The head of the 3 ← 0 band of ²³Na¹²³Sb

For the ³Σ⁻ state of ²³Na¹²³Sb, with electron spin ignored, let ρ = r/(2.925 Å) > 0 be the scaled bond length and z = 1 − 1/ρ. At rotational quantum number J, in cm⁻¹,

H_J = 0.1017(−d²/dρ² + J(J + 1)/ρ²) + V, V = 101200z² − 86000z³ − 129000z⁴ − 195000z⁵ + 3700000z⁶.

The constant B = 0.1017 belongs to the reduced mass 19.367 u. V was fitted to B3LYP/def2-TZVPP energies from 2.60 to 3.43 Å (rms error 0.7 cm⁻¹ about its unrounded minimum) and made to keep a single well outside that range; the rounded numbers define H_J.

Its eigenvalues are E(v, J), v = 0, 1, …. The R branch has lines R(J) = E(3, J + 1) − E(0, J). Find a J at which they stop rising and turn back, and prove it. All claims are about this model, not about experiment.

Bounds, including derived ones, are rounded outwards (lower ones down, upper ones up). Widths come from the rounded bounds, not all of which are printed.

An uncertified grid solution has rotational constants B₀ = 0.101416 and B₃ = 0.099690. With m = J + 1 the lines are then near 598.24 + 0.201106m − 0.001726m², highest at J ≈ 57.3. The centrifugal term −4Dm³, with D = 0.1017²/101200 = 1.02×10⁻⁷, moves this to 56.1, and the grid's own lines peak at J = 56. A proof needs opposite signs for

R(56) − R(55) = E(3, 57) − E(3, 56) − E(0, 56) + E(0, 55),
R(57) − R(56) = E(3, 58) − E(3, 57) − E(0, 57) + E(0, 56).

Upper bounds alone decide neither. Sharp lower bounds up to v = 3 need a rough one on v = 4. Sturm's theorem gives V ≥ 83700(z − 0.0016)² − 2 on z < 1. This Kratzer potential has the exact levels 83700·0.9984²·(1 − g/n²) − 2, with g = 83700/0.1017 = 823008.850 and n = v + ½ + √(g + (J + ½)²). Hence E(4, 55) ≥ 1126.1 (n = 913.394438), E(4, 56) ≥ 1137.2 (n = 913.456049), E(4, 57) ≥ 1148.5 (n = 913.518756) and E(4, 58) ≥ 1159.9 (n = 913.582559).

At J = 57, the 4 functions ρ^(984.9 + k) exp(−975ρ), k = 0, 1, 2, 3, have Ritz values θ = 435.37722, 634.66061, 832.21908, 1028.11143, rounded up. The residuals (H − θᵢ)φᵢ of the Ritz vectors have the Gram matrix

G ≈ [0.5835486, −3.747809, 0.1742740, 0.4724319; −3.747809, 24.46515, −5.810128, 0.3060987; 0.1742740, −5.810128, 61.97386, −15.57016; 0.4724319, 0.3060987, −15.57016, 121.0802].

The distances to 1148.5 are d = 713.1228, 513.8394, 316.2809, 120.3886. Lehmann's lower bounds are the eigenvalues of the matrix form of Temple's formula,

θᵢδᵢⱼ − Gᵢⱼ/√(dᵢdⱼ) ≈ [435.37639, 0.00619, −0.00037, −0.00161; 0.00619, 634.61300, 0.01441, −0.00123; −0.00037, 0.01441, 832.02313, 0.07979; −0.00161, −0.00123, 0.07979, 1027.10568],

namely E(0, 57) ≥ 435.37639, E(1, 57) ≥ 634.61299, E(2, 57) ≥ 832.02310 and E(3, 57) ≥ 1027.10571.

The table's first two rows take their upper bounds from ρ^984.9 to ρ^987.9, times exp(−975ρ), and each later row adds one power at either end. Widths of enclosures are relative to 2B = 0.2034, the spacing of lines near the band's origin. Bounds that are not printed are kept to 7 decimals. Lehmann's times leave out optimizing the Kratzer potential and the exponents.

lower bounds | width of E(0, 57) | width of E(3, 57) | R(56) − R(55) | R(57) − R(56) | time
Kratzer | 6000% | 29500% | [−73, 73] | [−73, 73] | 200 ms
Lehmann, 4 functions | 0.41% | 494% | [−1.1, 1.1] | [−1.1, 1.1] | 30 ms
Lehmann, 6 functions | 0.00084% | 481% | [−1.0, 1.0] | [−1.0, 1.0] | 30 ms
Lehmann, 8 functions | 4.9×10⁻⁵% | 0.37% | [0.0009, 0.0025] | [−0.0027, −0.0011] | 40 ms
Lehmann, 10 functions | 4.9×10⁻⁵% | 0.020% | [0.001662, 0.001743] | [−0.001960, −0.001872] | 40 ms
Lehmann, 12 functions | 4.9×10⁻⁵% | 9.8×10⁻⁵% | [0.0017038, 0.0017044] | [−0.0019150, −0.0019144] | 50 ms

Both signs are first decided with 8 functions. The last row gives

J | E(0, J) | E(3, J + 1) | R(J)
55 | [412.6041897, 412.6041898] | [1016.6182422, 1016.6182424] | [604.0140524, 604.0140527]
56 | [423.8908775, 423.8908776] | [1027.9066341, 1027.9066343] | [604.0157565, 604.0157568]
57 | [435.3764779, 435.3764780] | [1039.3903198, 1039.3903200] | [604.0138418, 604.0138421]

So the R branch of ²³Na¹²³Sb turns back at J = 56, about 5.78 cm⁻¹ above the band's origin. The rigid estimate 57.3 is 1 line too late, and the corrected one, 56.1, names the right line.

Gaps and ratios use the printed bounds unless stated. Intermediate decimals and uncertified values are each rounded from full precision, but the formula for the lines and both estimates of J use the printed constants.